A one-dimensional cluster A₂B₂C with contact forces

The real line holds two bosons A of mass 5, two bosons B of mass 4 and a fixed centre C. H = Σpᵢ²/2mᵢ + Σgᵢⱼδ(xᵢ − xⱼ) over ten pairs (ħ = 1), where g(AA) = −2, g(AB) = 1, g(AC) = −3, g(BB) = 1 and g(BC) = −2. Is A₂B₂C stable, and where is the bottom E of its spectrum?

Decimal bounds are rounded outwards (lower ones down, upper ones up). Percentages come from the printed bounds.

A pair of reduced mass μ has the cusp exp(−κ|x|), with κ = −μg: κ(AA) = 2 × 5/2 = 5, κ(AB) = −1 × 20/9 = −20/9, κ(AC) = 3 × 5 = 15, κ(BB) = −1 × 2 = −2 and κ(BC) = 2 × 4 = 8. So A₂ is bound at −½ × 5 × 2 = −5, AC is bound at −½ × 15 × 3 = −45/2 and BC is bound at −½ × 8 × 2 = −8.

Share each particle's kinetic energy equally among its attractive pairs (two for A, one for B), which then have reduced masses μ(AA) = 5, μ(AC) = 10 and μ(BC) = 4. Dropping the AB and BB repulsion leaves E ≥ −Σμg²/2 = −116.

Barta: E is at least the least Hψ/ψ of any positive ψ. The product ψ of the ten cusps cancels every δ, and decays in each gap at the rate a = Σκ of the pairs spanning it. With vᵢ = −∂ᵢ ln ψ/mᵢ, the 16 orderings up to reflection have
ordering | a | v | Hψ/ψ = −Σ½mv² | probability
AABBC | 140/9, 190/9, 284/9, 46 | −28/9, −10/9, −47/18, −65/18, 0 | −67 | 0.0011
AABCB | 140/9, 190/9, 284/9, 14/9 | −28/9, −10/9, −47/18, 0, 7/18 | −371/9 | 0.0326
AACBB | 140/9, 190/9, 64/9, 14/9 | −28/9, −10/9, 0, 25/18, 7/18 | −283/9 | 0.1446
ABABC | 140/9, 194/9, 284/9, 46 | −28/9, −3/2, −2, −65/18, 0 | −583/9 | 0.0011
ABACB | 140/9, 194/9, 284/9, 14/9 | −28/9, −3/2, −2, 0, 7/18 | −39 | 0.0319
ABBAC | 140/9, 194/9, 284/9, 46 | −28/9, −3/2, −5/2, −26/9, 0 | −5027/81 | 0.0011
ABBCA | 140/9, 194/9, 284/9, 140/9 | −28/9, −3/2, −5/2, 0, 28/9 | −5297/81 | 0.0032
ABCAB | 140/9, 194/9, 194/9, 14/9 | −28/9, −3/2, 0, 4, 7/18 | −69 | 0.0467
ABCBA | 140/9, 194/9, 194/9, 140/9 | −28/9, −3/2, 0, 3/2, 28/9 | −4649/81 | 0.0023
ACABB | 140/9, 284/9, 64/9, 14/9 | −28/9, 0, 44/9, 25/18, 7/18 | −793/9 | 0.0967
ACBAB | 140/9, 284/9, 194/9, 14/9 | −28/9, 0, 5/2, 4, 7/18 | −77 | 0.0319
BAABC | 14/9, 194/9, 284/9, 46 | −7/18, −4, −2, −65/18, 0 | −6187/81 | 0.0108
BAACB | 14/9, 194/9, 284/9, 14/9 | −7/18, −4, −2, 0, 7/18 | −4099/81 | 0.3190
BABAC | 14/9, 194/9, 284/9, 46 | −7/18, −4, −5/2, −26/9, 0 | −221/3 | 0.0108
BACAB | 14/9, 194/9, 194/9, 14/9 | −7/18, −4, 0, 4, 7/18 | −6529/81 | 0.2335
BBAAC | 14/9, 64/9, 284/9, 46 | −7/18, −25/18, −44/9, −26/9, 0 | −763/9 | 0.0327
The least value, in ACABB, proves E ≥ −793/9 ≥ −88.1112. The probabilities go as 1/Πa, halved for ABCBA and BACAB with no separate mirror image, and averaging with their unrounded values gives E ≤ −61.2469.

The v need not be a gradient. Squaring ∂ᵢ + mᵢvᵢ proves E ≥ −max Σ½mv² whenever the separation speeds of two neighbours, before and after their exchange, add up to at least −2g: 4 for AA, −2 for AB, 6 for AC, −2 for BB and 4 for BC. The centre C keeps v = 0. The optimum rounds to this, with v reversed and negated in mirror images.
ordering | v | Σ½mv²
AABBC | −2.65, −0.65, −2.85, −3.85, 0 | 64.5025
AABCB | −3.8, −1.8, −3.17, 0, 0.15 | 64.3428
AACBB | −4.41, −2.41, 0, 0.83, 0 | 64.5183
ABABC | −3.19, −1.51, −1.31, −3.89, 0 | 64.5549
ABACB | −4.05, −1.92, −2.55, 0, 0.11 | 64.6595
ABBAC | −3.66, −1.67, −2.67, −2.09, 0 | 64.24485
ABBCA | −2.33, −1.2, −2.2, 0, 3.91 | 64.3525
ABCAB | −3.27, −1.99, 0, 3.45, 0.03 | 64.4105
ABCBA | −3.22, −1.8, 0, 1.8, 3.22 | 64.802
ACABB | −3.57, 0, 3.59, 0.44, −0.01 | 64.4699
ACBAB | −3.55, 0, 2.01, 3.16, 0.03 | 64.55225
BAABC | −0.03, −3.71, −1.71, −3.36, 0 | 64.3015
BAACB | −0.29, −4.42, −2.42, 0, 0.64 | 64.4694
BABAC | −0.04, −4.03, −2.1, −2.45, 0 | 64.4317
BACAB | −0.3, −3.58, 0, 3.58, 0.3 | 64.442
BBAAC | 0, −0.5, −4.43, −2.43, 0 | 64.3245
In ACABB, for instance, AC has 3.57 + 2.43 = 6 with CAABB, CA has 3.59 + 2.41 = 6 with AACBB, AB has −3.15 + 1.15 = −2 with ACBAB and BB has 2 × (−0.45) = −0.9. Hence E ≥ −64.802.

For an upper bound, let the rate in a gap depend freely on the two groups that it separates: a = 18.4 for A–AB₂C, 0.08 for B–A₂BC, 35.9 for C–A₂B₂, 29.5 for A₂–B₂C, 19.6 for AB–ABC, 22.8 for AC–AB₂, 2.4 for B₂–A₂C and 31.7 for BC–A₂B.
ordering | probability | v | Σ½mv² | contacts Σga
AABBC | under 0.0001 | −3.68, −2.22, −0.55, −1.05, 0 | 48.99 | −36.8 + 29.5 + 31.7 − 71.8 = −47.4
AABCB | 0.0015 | −3.68, −2.22, −0.55, 0, 0.02 | 46.78 | −36.8 + 29.5 − 63.4 − 0.16 = −70.86
AACBB | 0.0196 | −3.68, −2.22, 0, 0.58, 0.02 | 46.85 | −36.8 − 88.5 − 4.8 + 0.08 = −130.02
ABABC | under 0.0001 | −3.68, −0.3, −2.42, −1.05, 0 | 50.88 | 18.4 + 19.6 + 31.7 − 71.8 = −2.1
ABACB | 0.0022 | −3.68, −0.3, −2.42, 0, 0.02 | 48.68 | 18.4 + 19.6 − 95.1 − 0.16 = −57.26
ABBAC | under 0.0001 | −3.68, −0.3, −0.8, −2.62, 0 | 52.48 | 18.4 + 19.6 + 22.8 − 107.7 = −46.9
ABBCA | under 0.0001 | −3.68, −0.3, −0.8, 0, 3.68 | 69.17 | 18.4 + 19.6 − 45.6 − 55.2 = −62.8
ABCAB | 0.0036 | −3.68, −0.3, 0, 3.904, 0.02 | 72.14 | 18.4 − 39.2 − 58.8 + 0.08 = −79.52
ABCBA | under 0.0001 | −3.68, −0.3, 0, 0.3, 3.68 | 68.07 | 18.4 − 39.2 − 39.2 + 18.4 = −41.6
ACABB | 0.0254 | −3.68, 0, 4.08, 0.58, 0.02 | 76.15 | −55.2 − 68.4 + 2.4 + 0.08 = −121.12
ACBAB | 0.0031 | −3.68, 0, 0.8, 3.904, 0.02 | 73.24 | −55.2 − 45.6 + 19.6 + 0.08 = −81.12
BAABC | 0.0011 | −0.02, −3.904, −2.42, −1.05, 0 | 54.95 | 0.08 − 39.2 + 31.7 − 71.8 = −79.22
BAACB | 0.5136 | −0.02, −3.904, −2.42, 0, 0.02 | 52.75 | 0.08 − 39.2 − 95.1 − 0.16 = −134.38
BABAC | 0.0016 | −0.02, −3.904, −0.8, −2.62, 0 | 56.54 | 0.08 + 19.6 + 22.8 − 107.7 = −65.22
BACAB | 0.4153 | −0.02, −3.904, 0, 3.904, 0.02 | 76.21 | 0.08 − 58.8 − 58.8 + 0.08 = −117.44
BBAAC | 0.0130 | −0.02, −0.58, −4.08, −2.62, 0 | 59.45 | 0.08 + 2.4 − 45.6 − 107.7 = −150.82
The unrounded entries give E ≤ −63.1516, and sums of 3, 8 and 24 such functions, with identical particles told apart and then symmetrized, give −63.3259, −63.3974 and −63.4515 (3.6 s).

Against E ≤ −63.4515, relative gaps are 83% for shared kinetic energy, 39% for Barta and 1.6% for the unrounded v, whose bound is −64.4527 (40 ms). Dropping the AB repulsion lowers that to −76.441. Dropping the BB repulsion lowers that to −64.805.

The same bound on the fragments gives thresholds of at least −64.2841 for B + A₂BC, at least −63.7756 for B₂ + A₂C, at least −27.9350 for A + AB₂C, at least −26.2144 for AB + ABC, −45/2 for AC + AB₂, at least −17.7552 for A₂ + B₂C, at least −13.0001 for BC + A₂B and at least −5.0001 for C + A₂B₂. The upper bound is not below the value for B + A₂BC, so stability is left open.